Hydrogen in a spherical cavity with a screening cloud: local-energy bounds

In atomic units, H = −½∇² − 1/r + 1.5 − ½r² acts in the 3D continuum region r < 1, with ψ = 0 at r = 1. The terms after the first two are the potential of a uniform cloud of charge −1 that fills the ball. Bound E, the lowest level with ℓ = 1, from both sides. Levels are counted within that sector.

Bounds, including intermediate ones, are rounded outwards (lower ones down, upper ones up). Gaps and shortfalls come from the printed numbers.

The terms 1.5 − ½r² are at least 1. Removing the wall at r = 1 lowers every level, to the Coulomb level n = 1 + 1 = 2, so E ≥ −1²/(2·2²) + 1 = 0.8750. A share 0.11 of the kinetic energy holds −1/r above its level n = 2, −0.125/0.11. The other 0.89 sees the empty cavity, whose lowest level exceeds 10.09, so E ≥ 0.89·10.09 − 0.125/0.11 + 1 ≥ 8.843. The tangent 1/r ≤ (11/32)/r² + 8/11 turns the empty cavity's Bessel order 3/2 into 5/4. That function's first positive zero exceeds 4.165, so E ≥ 4.165²/2 − 8/11 + 1 ≥ 8.946.

Put r = x and write the radial function as r f(x). On 0 < x < 1,
  Hf = [−x f″ − 4f′ − (2 − 3x + x³)f]/(2x).
The boundary condition is f(1) = 0. If f > 0 inside, E lies between the extremes of the local energy e = Hf/f (Barta). For e to stay finite, f needs f′(0) = −½f(0) (the cusp) and f″(1) = −4f′(1).

For f = a₀ + a₁x + a₂x² + a₃x³ that means a₀ + 2a₁ = 0, a₀ + a₁ + a₂ + a₃ = 0 and 2a₁ + 5a₂ + 9a₃ = 0, so f = 8 − 4x − 11x² + 7x³ = (1 − x)(8 + 4x − 7x²). Then e = (142 + 26x − 29x² − 4x³ + 7x⁴)/(16 + 8x − 14x²), which is least near x = 0.23 and greatest at x = 1, so 8.56 ≤ E ≤ 14.2.

Degree 4 allows:
  f = (1 − x)(2 + x − 3x² + x³) = 2 − x − 4x² + 4x³ − x⁴,
  f′ = −1 − 8x + 12x² − 4x³,
  f″ = −8 + 24x − 12x²,
  2x·Hf = 48x − 67x² + 6x³ + 15x⁴ + x⁵ − 4x⁶ + x⁷,
  e = (48 − 19x − 13x² + 2x³ + 3x⁴ − x⁵)/(4 + 2x − 6x² + 2x³).
Expand both polynomials in x^j(1 − x)^(5 − j):
j | numerator | denominator | ratio
0 | 48 | 4 | 12.00
1 | 221 | 22 | 10.05
2 | 391 | 42 | 9.31
3 | 329 | 36 | 9.14
4 | 132 | 14 | 9.43
5 | 20 | 2 | 10.00
The denominators are positive, so f has no other zero and e is a weighted mean of the ratios. Rows 3 and 0, rounded outwards, prove 9.13 ≤ E ≤ 12.00.

Degree 7 does better:
  f = (1 − x)(126 + 63x − 127x² − 51x³ + 55x⁴ + 8x⁵ − 8x⁶) = 126 − 63x − 190x² + 76x³ + 106x⁴ − 47x⁵ − 16x⁶ + 8x⁷,
  f′ = −63 − 380x + 228x² + 424x³ − 235x⁴ − 96x⁵ + 56x⁶,
  f″ = −380 + 456x + 1272x² − 940x³ − 480x⁴ + 336x⁵,
  2x·Hf = 2404x − 1177x² − 3816x³ + 1959x⁴ + 1466x⁵ − 745x⁶ − 170x⁷ + 71x⁸ + 16x⁹ − 8x¹⁰,
  e = (2404 + 1227x − 2589x² − 630x³ + 836x⁴ + 91x⁵ − 79x⁶ − 8x⁷ + 8x⁸)/(252 + 126x − 254x² − 102x³ + 110x⁴ + 16x⁵ − 16x⁶).
Expand both polynomials in x^j(1 − x)^(8 − j):
j | numerator | denominator | ratio
0 | 2404 | 252 | 9.5397
1 | 20459 | 2142 | 9.5514
2 | 73312 | 7684 | 9.5409
3 | 144227 | 15132 | 9.5313
4 | 170076 | 17840 | 9.5334
5 | 122924 | 12878 | 9.5453
6 | 53154 | 5564 | 9.5532
7 | 12588 | 1320 | 9.5364
8 | 1260 | 132 | 9.5455
Rows 3 and 6, rounded outwards, prove 9.5312 ≤ E ≤ 9.5532. Subdivision sharpens that to 9.5381 ≤ E ≤ 9.5455, with e least near x = 0.42.

The next level in the sector is Δ ≈ 19.3 higher. Polynomials fitted to flatten e about a numerical solution's energy, checked exactly, give:
degree | lower | upper | gap/Δ | seconds
5 | 9.41 | 9.67 | 0.013 | 0.008
7 | 9.5389 | 9.5431 | 2.2e-4 | 0.01
9 | 9.540972 | 9.540995 | 1.2e-6 | 0.01
11 | 9.540983570 | 9.540983659 | 4.6e-9 | 0.03

At E ≈ 9.541 the eigenfunction's series begins 1 − 0.5x − 1.51x² + 0.614x³ + 0.787x⁴ − 0.274x⁵, and f/126 begins 1 − 0.5x − 1.51x² + 0.603x³ + 0.841x⁴ − 0.373x⁵. The printed f of degree 7 has ⟨r⟩ ≈ 0.5831, against 0.5831 for the eigenfunction (both uncertified). Its bounds are 3.8e-4 Δ apart, while its mean energy is only 9.8e-9 Δ above E (from unrounded values). The comparison bounds fall short of the best upper bound by 0.45 Δ (free atom), 0.036 Δ (shared kinetic energy) and 0.031 Δ (inverse-square tangent).

Local-energy bounds on the lowest level at four values of ℓ:
ℓ | lower | upper
0 | 3.746 | 3.747
1 | 9.540 | 9.541
2 | 16.250 | 16.251
3 | 24.153 | 24.154
So E lies above the lowest level of ℓ = 0, and below every level of ℓ = 2 and 3.